The magnetization curve of the spin-½ Heisenberg ladder with decorated rungs

Each cell n ∈ ℤ has spins aₙ, bₙ and cₙ of length ½ (ħ = 1), and

H = H₀ − h Sᶻ_total, with H₀ = Σₙ [aₙ·aₙ₊₁ + cₙ·cₙ₊₁ + 0.25 (aₙ·bₙ + bₙ·cₙ)].

Bound M, the ground state's Sᶻ per cell, for h ≥ 0.

Bounds on energies, M and h are rounded outwards (lower ones down, upper ones up). Widths come from the printed bounds.

Let e(h) be the ground-state energy per cell. At h = 1.6, the translates of

K = a₂·a₃ + c₁·c₂ + 0.25 a₂·b₂ + 0.25 b₂·c₂ − 0.85 aᶻ₂ − 0.75 aᶻ₃ − 1.6 bᶻ₂ − 0.75 cᶻ₁ − 0.85 cᶻ₂

add up to H. The lowest sectors of K begin at −0.805 for total Sᶻ = −½ (10 states), −2.310 for ½ (10), −2.048 for 3/2 (5) and −1.775 for 5/2 (1). So e(1.6) ≥ −2.310.

Below, L ≤ e comes in the same way from clusters of up to eleven spins, with optimized weights. These are separate certificates, which are not printed, and L(1.6) = −2.043 improves on the bound from K. A matrix-product state with ⟨H₀⟩ ≤ ε and magnetization m (both rounded safely) gives e ≤ U = ε − hm, rounded up. Reversing all spins shows that M ≥ 0 for h > 0. A ground state at h is a trial state at h′, so (h′ − h)M ≤ U(h) − L(h′), and the best h′ on each side gives the last column. A cluster certificate proves M = 1.5 for h > 2.142.

h | ε | m | U | L | proved M
0 | −0.9731 | 0 | −0.9731 | −1.062 | within ±0.57
0.2 | −0.9368 | 0.3976 | −1.0163 | −1.12 | 0 to 0.68
0.4 | −0.8991 | 0.5319 | −1.1118 | −1.219 | 0.12 to 0.74
0.6 | −0.8663 | 0.5981 | −1.2251 | −1.318 | 0.27 to 0.79
0.8 | −0.825 | 0.6571 | −1.3506 | −1.428 | 0.38 to 0.85
1 | −0.7705 | 0.7176 | −1.4881 | −1.554 | 0.46 to 0.93
1.2 | −0.6987 | 0.7828 | −1.638 | −1.698 | 0.53 to 1.01
1.4 | −0.6039 | 0.8556 | −1.8017 | −1.859 | 0.62 to 1.07
1.6 | −0.4764 | 0.9404 | −1.981 | −2.043 | 0.71 to 1.16
1.8 | −0.296 | 1.0463 | −2.1793 | −2.242 | 0.80 to 1.24
2 | −0.0013 | 1.2007 | −2.4027 | −2.442 | 0.90 to 1.37
2.2 | 0.625 | 1.5 | −2.675 | −2.675 | 1.5

The trial magnetization rises at every step of this grid until it saturates.

At h = 1, the rows 0.2 and 1.6 give (−1.12 + 1.4881)/0.8 ≤ M ≤ (−1.4881 + 2.043)/0.6. That interval depends on the cluster (a run of sites in the order a₁, b₁, c₁, a₂, …) as follows. The row c₁…a₃ beats the −2.310 of K on the same cluster, because K has simple weights in place of the optimal ones.

best of up to three clusters of each length, by the sum of both L | L(0.2) | L(1.6) | M(1) | width, as a part of saturation | time
c₁…a₃ | −1.616 | −2.309 | 0 to 1.37 | 91% | 0.03 s
a₁…c₂ | −1.608 | −2.308 | 0 to 1.37 | 91% | 0.04 s
a₁…a₃ | −1.369 | −2.22 | 0.14 to 1.22 | 72% | 0.08 s
c₁…a₄ | −1.138 | −2.131 | 0.43 to 1.08 | 43% | 0.2 s
a₁…c₃ | −1.135 | −2.131 | 0.44 to 1.08 | 43% | 0.2 s
a₁…a₄ | −1.126 | −2.087 | 0.45 to 1.00 | 37% | 0.9 s
first table (up to 11 spins) | −1.12 | −2.043 | 0.46 to 0.93 | 31% | 2 s

The rounded table can't prove an exactly flat plateau, but it limits how wide one can be. A state of magnetization M has ⟨H₀⟩ ≥ L + hM for every row of the first table. To be a ground state it must lie at or below every trial energy, which is possible only between the fields listed here for chosen values of M.

M | ⟨H₀⟩ ≥ | lowest h | highest h
0 | −1.062 | 0 | (−0.8991 + 1.062)/0.5319 ≤ 0.31
1/2 | −1.018 | 0 | (−0.6987 + 1.018)/(0.7828 − 0.5) ≤ 1.13
1 | −0.442 | (−0.442 + 0.6987)/(1 − 0.7828) ≥ 1.18 | (0.625 + 0.442)/(1.5 − 1) ≤ 2.14